Effective mass along ∇x from the ground state's density, in an orthorhombic lattice with space group Pna2₁

In the infinite continuum, H = −∇² + (∇²√ρ)/√ρ has ground state √ρ, where

ρ = 1 − 0.4 C₁ + 0.15 C₂ + 0.2 C₃ − 0.3 C₄
C₁ = sin y sin z
C₂ = sin y cos z
C₃ = cos x cos y
C₄ = sin x cos y sin z

The coordinates are the phases of the reciprocal basis vectors, in which ∇² = ∂x² + 1.5∂y² + 0.5∂z². For small k along ∇x the lowest band is φ|k|². Bound φ = m/m*, which is also a mean-field condensate's superfluid fraction at this density.

Bounds are rounded outwards (lower ones down, upper ones up). Percentages come from the printed numbers.

For periodic u, the state √ρ exp(iκ(x + u)) has energy κ²J, where J = ⟨ρ|∇(x + u)|²⟩ is a mean over the cell. The best u is exact to order κ², so φ = min J. Subdividing the cell proves 0.44 ≤ ρ ≤ 1.56, so φ ≥ 0.44. By Cauchy–Schwarz, any conserved current also gives a lower bound. A uniform one gives φ ≥ 1/⟨1/ρ⟩ ≥ 0.92, and straight streamlines (Leggett) the mean of each line's harmonic mean, φ ≥ 0.97. At fixed x, ρ averages to 1, so no u(x) improves on φ ≤ 1.

Any u has a residual r = ∇·ρ∇(x + u), and correcting it would lower J by exactly ⟨r (−∇·ρ∇)⁻¹ r⟩. Replacing ρ there by its extremes puts the minimum between J − R/0.44 and J − R/1.56, where R = ⟨r (−∇²)⁻¹ r⟩. These 15 waves are needed, with −∇²f = tf:

wave | t | mean square
f₁ = sin x cos y | 2.5 | 1/4
f₂ = cos x cos y sin z | 3 | 1/8
f₃ = sin z | 0.5 | 1/2
f₄ = sin 2x | 4 | 1/2
f₅ = cos 2x sin z | 4.5 | 1/4
f₆ = sin 2x cos 2z | 6 | 1/4
f₇ = cos 2y sin z | 6.5 | 1/4
f₈ = cos x sin 2y | 7 | 1/4
f₉ = sin x sin 2y cos z | 7.5 | 1/8
f₁₀ = sin x sin 2y sin z | 7.5 | 1/8
f₁₁ = cos x sin 2y sin 2z | 9 | 1/8
f₁₂ = cos x sin 2y cos 2z | 9 | 1/8
f₁₃ = sin 2x cos 2y | 10 | 1/4
f₁₄ = cos 2x cos 2y sin z | 10.5 | 1/8
f₁₅ = sin 2x cos 2y cos 2z | 12 | 1/8

∇x·∇C₁ = 0, ∇x·∇C₂ = 0, ∇x·∇C₃ = −f₁ and ∇x·∇C₄ = f₂. So u = 0 has r = −0.2 f₁ − 0.3 f₂ and R = 0.2²×(1/4)/2.5 + 0.3²×(1/8)/3 ≈ 0.007750, giving 0.9823 ≤ φ ≤ 0.9951. Next vary u in f₁ and f₂.

−∇·(C₁∇f₁) = 2 f₁₀
−∇·(C₂∇f₁) = 2 f₉
−∇·(C₃∇f₁) = (1/2) f₄ + (5/4) f₁₃
−∇·(C₄∇f₁) = −(1/2) f₅ + (3/4) f₇ − (5/4) f₁₄
−∇·(C₁∇f₂) = f₈ − (5/4) f₁₂
−∇·(C₂∇f₂) = (5/4) f₁₁
−∇·(C₃∇f₂) = (1/8) f₃ + (5/8) f₅ + (7/8) f₇ + (11/8) f₁₄
−∇·(C₄∇f₂) = (1/4) f₄ − (3/8) f₆ + (5/8) f₁₃ − (3/4) f₁₅

With coefficients c₁ and c₂, J = 1 + 0.1 c₁ + 0.075 c₂ + 0.625 c₁² + 0.375 c₂². Near its minimum, u = −0.08 f₁ − 0.1 f₂ has J ≈ 0.992250 and
r = 0.0025 f₃ + 0.0005 f₄ + 0.0245 f₅ + 0.01125 f₆ − 0.0005 f₇ − 0.04 f₈ + 0.024 f₉ − 0.064 f₁₀ + 0.01875 f₁₁ + 0.05 f₁₂ + 0.00125 f₁₃ + 0.0575 f₁₄ + 0.0225 f₁₅.
Then R ≈ 0.0002642 (its largest parts being 26% from f₁₀, 22% from f₈ and 15% from f₁₄), so 0.99164 ≤ φ ≤ 0.99209. The best u has the symmetry of ∇x·∇ρ, and all such waves up to a cutoff give:

symmetrized waves in u | J ≤ | φ ≥ | φ ≤ | width/(1 − φ) | time
6 with t ≤ 3 | 0.99225 | 0.99165 | 0.99208 | 5.3% | 0.6 ms
15 with t ≤ 4.5 | 0.99222 | 0.99168 | 0.99207 | 4.9% | 5 ms
33 with t ≤ 9 | 0.992018 | 0.991900 | 0.991985 | 1.1% | 1 ms
76 with t ≤ 15.5 | 0.991969 | 0.991952 | 0.991964 | 0.15% | 1 ms
173 with t ≤ 27 | 0.99196111 | 0.99196003 | 0.99196081 | 0.0097% | 7 ms
392 with t ≤ 46.5 | 0.99196059 | 0.99196056 | 0.99196059 | 0.00037% | 20 ms

So 1.00810456 ≤ m*/m ≤ 1.00810460. Second order in ρ − 1 gives 1 − 0.007750, which is provably too high, by about 3.6% of 1 − φ. Along ∇y, φ lies in [0.95204, 0.95205], so that direction is heavier. Along ∇z, φ lies in [0.98634, 0.98635], so that direction is heavier.

Changing the modulation gives:

ρ | second order | certified φ
1 − 0.2 C₁ + 0.075 C₂ + 0.1 C₃ − 0.15 C₄ | 0.99806 | [0.99804, 0.99805]
1 + 0.15 C₂ + 0.2 C₃ − 0.3 C₄ | 0.99225 | [0.99214, 0.99215]
1 − 0.4 C₁ + 0.2 C₃ − 0.3 C₄ | 0.99225 | [0.99197, 0.99198]
1 − 0.4 C₁ + 0.15 C₂ − 0.3 C₄ | 0.99625 | [0.99611, 0.99612]
1 − 0.4 C₁ + 0.15 C₂ + 0.2 C₃ | 0.99600 | [0.99589, 0.99590]